A three-state model of the valence population of Mg in MgCl⁻, bounded by hand

MgCl⁻ has a bond of 2.42 Å, with z pointing from Mg to Cl. Take the Coulomb Hamiltonian Ĥ of 10 electrons (20 more are frozen) in 8 orbitals: 7σ² 8σ² 3π⁴ 9σ² of Hartree–Fock (RHF) in aug-cc-pVDZ, and the 3 virtual combinations closest to the ANO-RCC-MB space. A is the valence population of Mg, the number of electrons in its atomic orbitals. Atomic orbitals are the valence ANO-RCC-MB functions, projected on the active orbitals and Löwdin-orthogonalized.

Keep only the RHF determinant Φ and the normalized parts 9σ² → 4π² of ĤΦ and 3π → 4π of AΦ. In that order, rounding defines a finite model. With rows separated by semicolons, the energy above Φ's, in 0.01 Eh, is
H = [0, 7, 0; 7, 27, 0; 0, 0, 34],
and A = 2.3637 + 0.01B, with
B = [0, 0, 32; 0, 3, 0; 32, 0, 95].
Enclose ⟨B⟩ in the lowest eigenvector ψ of H, whose eigenvalue is E₀. Bounds are rounded outwards.

The bounds on s² and 2sΔ, and the second proof's energy U, are rounded up before they are used. Widths and the percentage come from the printed numbers.

Without its first row and column, H has Gershgorin discs that start at 27 and 34. By interlacing, its second eigenvalue is at least β = 27. The discs of B give −32 ≤ B ≤ 127. A trial vector with mean energy U and variance σ² is within an angle of ψ whose sine s obeys s² ≤ σ²/(σ² + (β − U)²). If B has mean b and variance Δ² in it, splitting ψ along and across it gives b − 2sΔ − s²(b + 32) ≤ ⟨B⟩ ≤ b + 2sΔ + s²(127 − b).

Φ itself has U = b = 0, σ² = 7² = 49 and Δ² = 32² = 1024. So s² ≤ 49/(49 + 27²) ≈ 0.0630, 2sΔ ≤ 16.1, and ⟨B⟩ lies in [−19, 25].

First-order perturbation theory gives (1, −7/27, 0/34), and 20 times that rounds to v = (20, −5, 0). Then v·v = 425, Hv = (−35, 5, 0) and Bv = (0, −15, 640), so U = −725/425 ≈ −1.7058824, σ² = 1250/425 − U² ≈ 0.031142, b = 75/425 ≈ 0.176 and Δ² = 409825/425 − b² ≈ 964.3. So s² ≤ 0.031142/(0.031142 + 28.706²) ≈ 3.78×10⁻⁵, 2sΔ ≤ 0.382, and ⟨B⟩ lies in [−0.21, 0.57].

Correcting each entry but the first by its residual over H_ii − U gives (20, −5 + 3.5/28.7, 0/35.7), and 5 times that rounds to v = (100, −24, 0). Then v·v = 10576, Hv = (−168, 52, 0) and Bv = (0, −72, 3200), so U = −18048/10576 ≈ −1.7065053, σ² = 30928/10576 − U² ≈ 0.012197, b = 1728/10576 ≈ 0.163 and Δ² = 10245184/10576 − b² ≈ 968.7. So s² ≤ 0.012197/(0.012197 + 28.707²) ≈ 1.49×10⁻⁵, 2sΔ ≤ 0.241, and ⟨B⟩ lies in [−0.08, 0.41].

Correcting each entry but the first by its residual over H_ii − U gives (100, −24 − 11/28.7, 0/35.7), and 5 times that rounds to v = (500, −122, 0). Then v·v = 264884, Hv = (−854, 206, 0) and Bv = (0, −366, 16000), so U = −452132/264884 ≈ −1.7069056644, σ² = 771752/264884 − U² ≈ 2.0115×10⁻⁵, b = 44652/264884 ≈ 0.169 and Δ² = 256133956/264884 − b² ≈ 966.9. So s² ≤ 2.0115×10⁻⁵/(2.0115×10⁻⁵ + 28.707²) ≈ 2.45×10⁻⁸, 2sΔ ≤ 0.00974, and ⟨B⟩ lies in [0.158, 0.179].

A second proof needs no gap. If H + λB − L is positive, its mean in ψ gives λ⟨B⟩ ≥ L − E₀ ≥ L − U, with U = −1.7069 from the last v. Each L is just under the lowest eigenvalue of H + λB, found numerically, at the best of 12 round λ of each sign. For λ = 0.001 and L = −1.70677 that matrix is [1.70677, 7, 0.032; 7, 28.70977, 0; 0.032, 0, 35.80177]. Eliminating from the last row up, exactly but shown rounded, leaves [1.706741, 7; 7, 28.70977], and finally 1.706741 − 7²/28.70977 ≈ 5×10⁻⁶. All pivots are positive, so ⟨B⟩ ≥ (−1.70677 + 1.7069)/0.001 = 0.13.

For λ = −0.001 and L = −1.70711 that matrix is [1.70711, 7, −0.032; 7, 28.70411, 0; −0.032, 0, 35.61211]. Eliminating from the last row up, exactly but shown rounded, leaves [1.707081, 7; 7, 28.70411], and finally 1.707081 − 7²/28.70411 ≈ 9×10⁻⁶. All pivots are positive, so ⟨B⟩ ≤ (−1.70711 + 1.7069)/(−0.001) = 0.21.

The first proof's best interval is 3.8 times narrower than the second's. Together they put ⟨B⟩ in [0.158, 0.179], and this model's ⟨A⟩ in [2.36528, 2.36549]. Diagonalization (uncertified) gives E₀ = −1.70691, a second eigenvalue of 28.7 against β = 27, and ⟨B⟩ = 0.168, of whose size the width is 12%. With all ¹A₁ states of these orbitals, ⟨A⟩ would be 2.386; the bounds cover neither the truncation nor the rounding.